Glauber dynamics of a lattice gas on the honeycomb lattice

Every site of the honeycomb lattice (each site has 3 neighbours) has a particle (●) or none (○). A configuration's weight has a factor 1/3 per bond with both ends occupied and 3 per particle. At rate 1 each site is redrawn given the rest. Bound the generator's least nonzero decay rate Δ, for all large periodic systems whose sides are multiples of 6 cells.

All bounds and ranges are rounded outwards (lower limits down, upper ones up). The percentage width comes from the printed bounds.

Dobrushin's bound. A one-site difference between two coupled copies heals at rate 1. It spreads to a neighbour no faster than its influence, the total variation by which it changes that neighbour's law. So Δ ≥ 1 − Σ influence. Throughout, outside neighbours are treated as independent, even if shared or adjacent, which only adds cases. A site's law, as one neighbour (the partner) changes, with one row for each value of its odds:
other neighbours | odds ●:○ without the partner | P(●) if the partner is ●, ○ | influence
●● | 1:3 | 1/10, 1/4 | 3/20
●○ | 1:1 | 1/4, 1/2 | 1/4
○○ | 3:1 | 1/2, 3/4 | 1/4
Here 1 − (3·1/4) gives Δ ≥ 1/4.

Pairs. Minus the generator is a sum H of projectors hₓ = 1 − (conditional average over site x), which commute unless adjacent, so H² ≥ H + Σ{h,h′} over bonds. Also {h,h′} ≥ −c(h + h′), with c the two sites' maximal correlation given the rest. The largest distinct values:
their odds without each other | joint weights | c²
1:1, 1:1 | [[1,3], [3,3]] | 6²/(4·6·4·6) = 1/16
So the largest c equals the largest influence, and this gains nothing on Dobrushin.

The coefficient of h may depend on the other sites, which h leaves alone. An exact check shows {h,h′} + ah + a′h′ ≥ 0 with these a, listed by the site's odds without its partner, for partner ●, ○:
1:3 → 0.24, 0.14; 3:1 → 0.26, 0.24; 1:1 → 0.29, 0.24
Over its bonds, a site's a add up to 3·0.24 = 0.72 amid ●●●; 0.14 + 2·0.29 = 0.72 amid ●●○; 0.26 + 2·0.24 = 0.74 amid ●○○; 3·0.24 = 0.72 amid ○○○. The largest possible sum is 0.74, so Δ ≥ 0.26.

Clusters. A semidefinite program shares the products in H² among the bonds and the connected sets of k sites, so that each set's Σb{h,h′} + Σah is ≥ 0 for every boundary. Then Δ ≥ 1 − Σa, summed over the sets that contain a site.
k | shapes | boundary cases | Δ ≥ (each a constant) | Δ ≥ (each a depends on the neighbours) | unknowns in the latter | seconds
2 | 1 | 6 | 0.249 | 0.283 | 6 | 0.02
3 | 1 | 18 | 0.249 | 0.297 | 20 | 0.06
4 | 2 | 37 | 0.275 | 0.302 | 36 | 0.4
5 | 2 | 84 | 0.280 | 0.305 | 65 | 5
Without the positive products of non-neighbours, k = 5 gives 0.297.

Upper bound. Δ ≤ ⟨H²⟩/⟨H⟩ for any test function. Take Σεₓuₓ, with u = 1, 0 on ●, ○ and ε alternating in sign. With dₓ = hₓuₓ, the ratio is 1 + 2Σ_bonds Re(ε*ε′)⟨dd′⟩/Σ_sites |ε|²⟨d²⟩. Each average lies between its extremes over all boundary conditions of a surrounding patch:
patch | ⟨d²⟩ | ⟨dd′⟩ | Δ ≤
6 sites (0.01 s) | 0.172 to 0.215 | 0.0384 to 0.053 | 0.465
10 sites (0.02 s) | 0.182 to 0.209 | 0.0406 to 0.0509 | 0.418
14 sites (0.04 s) | 0.19 to 0.207 | 0.0428 to 0.0483 | 0.380
20 sites (0.8 s) | 0.196 to 0.206 | 0.0441 to 0.0475 | 0.358
Per cell, the last is 1 + (−6·0.0441)/(2·0.206). So 0.305 ≤ Δ ≤ 0.358, a width of 15% of the upper bound.